Local energies for the Bose–Hubbard model on an open chain of six sites

The bonds ⟨ij⟩ are 1–2, 2–3, 3–4, 4–5, 5–6. N bosons have H = −Σ t(bᵢ†bⱼ + bⱼ†bᵢ) + Σ U nᵢ(nᵢ − 1)/2. Enclose the lowest eigenvalue E₀ for
  (a) N = 2; t = 1; U = 1
  (b) N = 2; t = 3 on 2–3, 4–5 and 1 elsewhere; U = −1 on sites 1, 6, 8 on sites 2, 5 and 2 elsewhere

Bounds are rounded outwards (lower ones down, upper ones up). Percentages come from the rounded numbers as printed.

(a) Use the symmetric wavefunction ψ of the N positions, labelled by the sites' occupations. A hop from a site with n bosons then carries a factor n. No off-diagonal element is positive, so by Perron–Frobenius some ground state is nonnegative and has every symmetry. Up to the site permutation (1 6)(2 5)(3 4), the amplitudes (with their weights) are ψ₁ on 200000 (2), ψ₂ on 110000 (4), ψ₃ on 101000 (4), ψ₄ on 100100 (4), ψ₅ on 100010 (4), ψ₆ on 100001 (2), ψ₇ on 020000 (2), ψ₈ on 011000 (4), ψ₉ on 010100 (4), ψ₁₀ on 010010 (2), ψ₁₁ on 002000 (2), ψ₁₂ on 001100 (2). The weight w counts the configurations that share an amplitude, times N!/Π nᵢ!. H is symmetric for the squared norm Σ wψ², and ⟨H⟩ = Σ wψ(Hψ)/Σ wψ². On the amplitudes, H acts as
  (Hψ)₁ = ψ₁ − 2ψ₂
  (Hψ)₂ = −ψ₁ − ψ₃ − ψ₇
  (Hψ)₃ = −ψ₂ − ψ₄ − ψ₈
  (Hψ)₄ = −ψ₃ − ψ₅ − ψ₉
  (Hψ)₅ = −ψ₄ − ψ₆ − ψ₁₀
  (Hψ)₆ = −2ψ₅
  (Hψ)₇ = −2ψ₂ + ψ₇ − 2ψ₈
  (Hψ)₈ = −ψ₃ − ψ₇ − ψ₉ − ψ₁₁
  (Hψ)₉ = −ψ₄ − ψ₈ − ψ₁₀ − ψ₁₂
  (Hψ)₁₀ = −2ψ₅ − 2ψ₉
  (Hψ)₁₁ = −2ψ₈ + ψ₁₁ − 2ψ₁₂
  (Hψ)₁₂ = −2ψ₉ − 2ψ₁₁
The row sums are −1, −3, −3, −3, −3, −2, −3, −4, −4, −4, −3, −4, so E₀ ≥ −4 (Gershgorin).

For any positive ψ, the lowest level is a weighted average of the entry-by-entry ratios Hψ/ψ, as the overlap of ψ with that nonnegative ground state shows. So the least ratio is a lower bound (Barta), while ⟨H⟩ is an upper bound. ψ = (1, 2, 3, 4, 3, 2, 3, 5, 6, 5, 5, 6) gives Hψ = (−3, −7, −11, −12, −11, −6, −11, −17, −20, −18, −17, −22), with ratios of about −3, −3.5, −3.67, −3, −3.67, −3, −3.67, −3.4, −3.33, −3.6, −3.4, −3.67. The least gives E₀ ≥ −11/3 ≥ −3.6667, and ⟨H⟩ = (−6 − 56 − 132 − 192 − 132 − 24 − 66 − 340 − 480 − 180 − 170 − 264)/(2 + 16 + 36 + 64 + 36 + 8 + 18 + 100 + 144 + 50 + 50 + 72) = −1021/298 ≤ −3.4261.

ψ = (3, 6, 8, 9, 8, 5, 8, 12, 14, 13, 12, 15) gives Hψ = (−9, −19, −27, −30, −27, −16, −28, −42, −49, −44, −42, −52), with ratios of about −3, −3.17, −3.375, −3.33, −3.375, −3.2, −3.5, −3.5, −3.5, −3.38, −3.5, −3.47. The least gives E₀ ≥ −7/2 = −3.5, and ⟨H⟩ = (−54 − 456 − 864 − 1080 − 864 − 160 − 448 − 2016 − 2744 − 1144 − 1008 − 1560)/(18 + 144 + 256 + 324 + 256 + 50 + 128 + 576 + 784 + 338 + 288 + 450) = −6199/1806 ≤ −3.4324.

Hence −3.5 ≤ E₀ ≤ −3.4324, a gap of 2.0% of the trial energy's depth below the best unsymmetrized configuration (at 0). Numerically (uncertified) E₀ ≈ −3.4370, so the lower bound has 93% of the slack.

(b) Now
  (Hψ)₁ = −ψ₁ − 2ψ₂
  (Hψ)₂ = −ψ₁ − 3ψ₃ − ψ₇
  (Hψ)₃ = −3ψ₂ − ψ₄ − ψ₈
  (Hψ)₄ = −ψ₃ − 3ψ₅ − ψ₉
  (Hψ)₅ = −3ψ₄ − ψ₆ − ψ₁₀
  (Hψ)₆ = −2ψ₅
  (Hψ)₇ = −2ψ₂ + 8ψ₇ − 6ψ₈
  (Hψ)₈ = −ψ₃ − 3ψ₇ − ψ₉ − 3ψ₁₁
  (Hψ)₉ = −ψ₄ − ψ₈ − 3ψ₁₀ − 3ψ₁₂
  (Hψ)₁₀ = −2ψ₅ − 6ψ₉
  (Hψ)₁₁ = −6ψ₈ + 2ψ₁₁ − 2ψ₁₂
  (Hψ)₁₂ = −6ψ₉ − 2ψ₁₁
The row sums are −3, −5, −5, −5, −5, −2, 0, −8, −8, −8, −6, −8, so E₀ ≥ −8.

ψ = (1, 1, 1, 1, 1, 1, 1, 2, 3, 3, 2, 3) gives Hψ = (−3, −5, −6, −7, −7, −2, −6, −13, −21, −20, −14, −22), with ratios of about −3, −5, −6, −7, −7, −2, −6, −6.5, −7, −6.67, −7, −7.33. The least gives E₀ ≥ −22/3 ≥ −7.3334, and ⟨H⟩ = (−6 − 20 − 24 − 28 − 28 − 4 − 12 − 104 − 252 − 120 − 56 − 132)/(2 + 4 + 4 + 4 + 4 + 2 + 2 + 16 + 36 + 18 + 8 + 18) = −393/59 ≤ −6.6610.

ψ = (1, 2, 3, 5, 5, 2, 4, 9, 17, 16, 10, 18) gives Hψ = (−5, −14, −20, −35, −33, −10, −26, −62, −116, −112, −70, −122), with ratios of about −5, −7, −6.67, −7, −6.6, −5, −6.5, −6.89, −6.82, −7, −7, −6.78. The least gives E₀ ≥ −7, and ⟨H⟩ = (−10 − 112 − 240 − 700 − 660 − 40 − 208 − 2232 − 7888 − 3584 − 1400 − 4392)/(2 + 16 + 36 + 100 + 100 + 8 + 32 + 324 + 1156 + 512 + 200 + 648) ≤ −6.8493.

Hence −7 ≤ E₀ ≤ −6.8493, a gap of 2.6% of the trial energy's depth below the best unsymmetrized configuration (at −1). Numerically E₀ ≈ −6.8525, so the lower bound has 98% of the slack.